Ground-state bootstrap of three planar rotors with gear-like coupling

The angles φⱼ have period 2π, and nⱼ = −i ∂/∂φⱼ has no cut-off. H = n₁² + n₂² + n₃² + V, with
  V = −6 cos(φ₁ + φ₃) − 6 cos(2φ₁ + φ₂) − cos 3φ₃.
Bound the ground energy E₀ on both sides.

Bounds are rounded outwards (lower ones down, upper ones up). Gaps and growth factors come from the printed numbers.

The ground state is invariant under (φ₁, φ₂, φ₃) → (−φ₁, −φ₂, −φ₃). For an angle θ, write i[H, θ] = 2κm with [θ, m] = i, and V′ = i[m, V]. The stationarity of m sin tθ is the recursion 2κt⟨m cos tθ m⟩ = ⟨V′ sin tθ⟩ − ½κt³⟨cos tθ⟩. For instance, at t = 1:
  θ = 2φ₁ + φ₂: κ = 5, m = 0.4n₁ + 0.2n₂, V′ = 2.4 sin(φ₁ + φ₃) + 6 sin(2φ₁ + φ₂)
    ⟨m cos θ m⟩ = 0.3 − 0.25⟨cos(2φ₁ + φ₂)⟩ + 0.12⟨cos(φ₁ + φ₂ − φ₃)⟩ − 0.12⟨cos(3φ₁ + φ₂ + φ₃)⟩ − 0.3⟨cos(4φ₁ + 2φ₂)⟩
  θ = φ₁ + φ₃: κ = 2, m = 0.5n₁ + 0.5n₃, V′ = 6 sin(φ₁ + φ₃) + 6 sin(2φ₁ + φ₂) + 1.5 sin 3φ₃
    ⟨m cos θ m⟩ = (12 − 4⟨cos(φ₁ + φ₃)⟩ + 12⟨cos(φ₁ + φ₂ − φ₃)⟩ + 3⟨cos(φ₁ − 2φ₃)⟩ − 12⟨cos(2φ₁ + 2φ₃)⟩ − 12⟨cos(3φ₁ + φ₂ + φ₃)⟩ − 3⟨cos(φ₁ + 4φ₃)⟩)/16
  θ = 3φ₃: κ = 9, m = (1/3)n₃, V′ = 2 sin(φ₁ + φ₃) + sin 3φ₃
    ⟨m cos θ m⟩ = (1 + 2⟨cos(φ₁ − 2φ₃)⟩ − 9⟨cos 3φ₃⟩ − 2⟨cos(φ₁ + 4φ₃)⟩ − ⟨cos 6φ₃⟩)/36

For a real periodic F, H is the local energy ε = (H exp F)/exp F plus a positive form in the operators ∂ⱼ − ∂ⱼF. Take
  F = 0.7 cos(φ₁ + φ₃) + 0.6 cos(2φ₁ + φ₂) + 0.1 cos 3φ₃
  ∂₁F = −0.7 sin(φ₁ + φ₃) − 1.2 sin(2φ₁ + φ₂)
  ∂₂F = −0.6 sin(2φ₁ + φ₂)
  ∂₃F = −0.7 sin(φ₁ + φ₃) − 0.3 sin 3φ₃
  ε = −1.435 − 4.6 cos(φ₁ + φ₃) − 3 cos(2φ₁ + φ₂) − 0.84 cos(φ₁ + φ₂ − φ₃) − 0.21 cos(φ₁ − 2φ₃) − 0.1 cos 3φ₃ + 0.49 cos(2φ₁ + 2φ₃) + 0.84 cos(3φ₁ + φ₂ + φ₃) + 0.21 cos(φ₁ + 4φ₃) + 0.9 cos(4φ₁ + 2φ₂) + 0.045 cos 6φ₃
A sum of squares proves ε ≥ −8.2, so E₀ ≥ −8.2. With more harmonics,
  F = 0.95 cos(φ₁ + φ₃) + 0.68 cos(2φ₁ + φ₂) + 0.21 cos(φ₁ + φ₂ − φ₃) + 0.09 cos 3φ₃ − 0.04 cos(3φ₁ + φ₂ + φ₃) − 0.03 cos(4φ₁ + 2φ₂)
  ε = −2.1789 − 4.338 cos(φ₁ + φ₃) − 2.244 cos(2φ₁ + φ₂) − 0.6788 cos(φ₁ + φ₂ − φ₃) − 0.2565 cos(φ₁ − 2φ₃) − 0.19 cos 3φ₃ + 0.9277 cos(2φ₁ + 2φ₃) − 0.0567 cos(φ₁ + φ₂ + 2φ₃) + 0.8898 cos(3φ₁ + φ₂ + φ₃) + 0.2565 cos(φ₁ + 4φ₃) + 0.5308 cos(4φ₁ + 2φ₂) + 0.5424 cos(3φ₁ + 2φ₂ − φ₃) + 0.0108 cos(3φ₁ + φ₂ − 2φ₃) + 0.06615 cos(2φ₁ + 2φ₂ − 2φ₃) + 0.0567 cos(φ₁ + φ₂ − 4φ₃) + 0.03645 cos 6φ₃ − 0.152 cos(4φ₁ + φ₂ + 2φ₃) − 0.3044 cos(5φ₁ + 2φ₂ + φ₃) − 0.0108 cos(3φ₁ + φ₂ + 4φ₃) − 0.204 cos(6φ₁ + 3φ₂) − 0.0378 cos(5φ₁ + 3φ₂ − φ₃) + 0.0088 cos(6φ₁ + 2φ₂ + 2φ₃) + 0.0168 cos(7φ₁ + 3φ₂ + φ₃) + 0.009 cos(8φ₁ + 4φ₂)
Now ε ≥ −7.48, so E₀ ≥ −7.48.

At level L, an operator O combines products of up to L of V's exponentials, and of up to L − 1 with one nⱼ. Every state has ⟨O†O⟩ ≥ 0, and the ground state is stationary and has ⟨O†[H, O]⟩ ≥ 0 too. The least and greatest ⟨H⟩ that they allow bound E₀, by exactly checked semidefinite duals. The gap is from the lower bound to the best trial energy, relative to the zero-point energy, E₀ − min V ≈ 6.44.

L | operators | lower, from ⟨O†O⟩ alone | lower | upper | gap | seconds
1 | 10 | −7.42 | −7.17 | none | 0.095 | 0.05
2 | 46 | −6.645 | −6.591 | 7.91 | 0.0051 | 1

Trial states give E₀ ≤ −5.61 (a product state) and E₀ ≤ −6.558 (all |nⱼ| ≤ 9). With constraints left out at level 2:

restriction | lower | distance from the best trial energy grows by
no exponential multiplies an nⱼ | −6.73 | ×5.2
only multiples of one term's angle | −6.607 | ×1.5
⟨O†[H, O]⟩ ≥ 0 only at level 1, stationarity kept | −6.632 | ×2.2
no new operator uses 2φ₁ + φ₂ | −6.88 | ×9.8
no new operator uses φ₁ + φ₃ | −6.74 | ×5.5

The constraints bound other means too. The last two columns are uncertified.

mean of | certified at level 2, with ⟨H⟩ ≤ the trial energy | an optimum of ⟨O†O⟩ ≥ 0 at level 1 | product state
cos(2φ₁ + φ₂) | [0.663, 0.697] | 0.70 | 0.60
cos(φ₁ + φ₃) | [0.805, 0.822] | 0.82 | 0.81
cos 3φ₃ | [0.13, 0.25] | 0.38 | 0.33
n₁² | [1.39, 1.52] | 1.10 | 1.54
n₁n₂ | [0.503, 0.593] | 0.38 | 0 within 10⁻⁴
n₃² | [0.71, 0.86] | 0.63 | 0.97

Second-order perturbation theory gives −12.66, which is provably too low. The harmonic approximation min V + ½Σω, with min V ≈ −13 and ω ≈ 1.13, 5.28, 8.53, gives −5.53, which is provably too high.